Ground-state bootstrap of a Kerr oscillator and one linear mode

Bosonic modes a and b have, with no cut-off on the number of quanta,
  H = a†²a² − 2a†a + 2b†b + 0.5(a†b†a + a†ab).
Bound its lowest eigenvalue E₀ on both sides.

Bounds, including derived ones, are rounded outwards (lower ones down, upper ones up). Widths, growth factors and percentages come from the printed numbers.

H conserves a†a. Means are taken in a ground state, averaged over all phase rotations that fix H and complex conjugation, so they are real. The equations of motion are
  [a, H] = 2a†a² + 0.5b†a + 0.5ab − 2a
  [b, H] = 0.5a†a + 2b
Stationarity, ⟨[O, H]⟩ = 0, gives
  O = b: 0.5⟨a†a⟩ + 2⟨b⟩ = 0
  O = b²: ⟨a†ab⟩ + 4⟨b²⟩ = 0
  O = a†ab: 0.5⟨a†²a²⟩ + 2⟨a†ab⟩ + 0.5⟨a†a⟩ = 0
No operator lowers the ground energy, so ⟨O†[H, O]⟩ ≥ 0:
  O = a: −2⟨a†²a²⟩ − ⟨a†ab⟩ + 2⟨a†a⟩ ≥ 0
  O = a†: 2⟨a†²a²⟩ + ⟨a†ab⟩ + 2⟨a†a⟩ + ⟨b⟩ − 2 ≥ 0
  O = b: −0.5⟨a†ab⟩ − 2⟨b†b⟩ ≥ 0
  O = b†: 0.5⟨a†ab⟩ + 2⟨b†b⟩ + 2 ≥ 0
  O = a†b: 2⟨a†²b†a²b⟩ − 0.5⟨a†²a²b⟩ + ⟨a†b†ab²⟩ − ⟨a†ab⟩ + ⟨b†b²⟩ − 4⟨b†b⟩ ≥ 0

A product of two consecutive integers is nonnegative, so it may be subtracted:
  H − 0.6(a†a − 1)(a†a − 2) − 0.1(a†a − 2)(a†a − 3) − 0.002(a†a − 3)(a†a − 4) = 0.298a†²a² + 0.5(a†b†a + a†ab) − 0.388a†a + 2b†b − 1.824
This equals −2.54 + v†Gv, where the positive pivots of G's Gaussian elimination show that it is a sum of squares:
  v = (b, a†a, 1), G = [2, 0.5, 0; 0.5, 0.298, −0.343; 0, −0.343, 0.716], pivots ≈ 2.0, 0.17, 0.036
So E₀ ≥ −2.54. With squares only, the optimum has ⟨(a†a − 1)(a†a − 2)⟩ = −0.20, which no whole number of quanta allows. Imposing (a†a − 1)(a†a − 2) ≥ 0, (a†a − 2)(a†a − 3) ≥ 0 and (a†a − 3)(a†a − 4) ≥ 0, chosen near the mean number of quanta that diagonalization gives, closes over 99% of its distance from the best upper bound found below.

By themselves, squares O†O with O above weight 2 add nothing, since their leading terms can't cancel. They count in the rows that impose both ⟨O†O⟩ ≥ 0 and ⟨O†[H, O]⟩ ≥ 0, which do not use the products. The weights are 1 for a and 2 for b. The table has the least and greatest ⟨H⟩ that the constraints allow, for all O up to a weight, from exactly checked semidefinite duals. The width between them is relative to 1.36, the best upper bound's gain over the best coherent state, whose energy is about −1.143.

constraints | free moments | lower | upper | width | seconds
squares only | 6 | −2.5715 | none | — | 0.02
squares and such products | 6 | −2.50000001 | none | — | 0.03
both, weight 2 | 4 | −2.5715 | −0.53 | 1.5 | 0.04
both, weight 3 | 11 | −2.5715 | −2.28 | 0.21 | 0.3
both, weight 4 | 12 | −2.50000001 | −2.31 | 0.14 | 0.1
both, weight 5 | 23 | −2.50000001 | −2.49999999 | 1.5×10⁻⁸ | 1

A trial state with 30 oscillator states a mode gives E₀ ≤ −2.49999999. With constraints left out at weight 4, each bound's distance from the opposite end of the best interval, [−2.50000001, −2.49999999], grows by the factor in brackets:

restriction | lower | upper
O above weight 2 only annihilates | −2.572 (×3.6×10⁶) | −0.53 (×10)
O above weight 2 has at most one creation operator | −2.50000001 (×1.0) | −2.29 (×1.1)
no O above weight 2 mixes modes | −2.572 (×3.6×10⁶) | −2.28 (×1.2)
⟨O†[H, O]⟩ ≥ 0 only to weight 3, stationarity kept | −2.50000001 (×1.0) | −2.31 (×1.0)
⟨O†O⟩ only to weight 3 | −2.572 (×3.6×10⁶) | −2.31 (×1.0)

With ⟨H⟩ at most the trial state's energy, the constraints bound other means, beside uncertified values.

mean of | certified at weight 4 | an optimum with squares only
a†a | [1.99999, 2.00001] | 1.71
b†b | [0.24999, 0.25001] | 0.18
a†²a² | [1.99999, 2.00001] | 1.22
a†b†ab | [0.49999, 0.50001] | not fixed

The best coherent state, rounded to a = 1.1 and b = −0.3, gives E₀ ≤ −1.138. On the Fock states |2, 0⟩, |2, 1⟩, |2, 2⟩, |2, 3⟩, |2, 4⟩,
  H = [−2, 1, 0, 0, 0; 1, 0, √2, 0, 0; 0, √2, 2, √3, 0; 0, 0, √3, 4, 2; 0, 0, 0, 2, 6],
and the vector (1, −0.5, 0.18, −0.05, 0.01) gives E₀ ≤ −2.49987. The ratio ⟨a†²a²⟩/⟨a†a⟩² is in [0.4999, 0.5001], so the number distribution is narrower than Poisson's.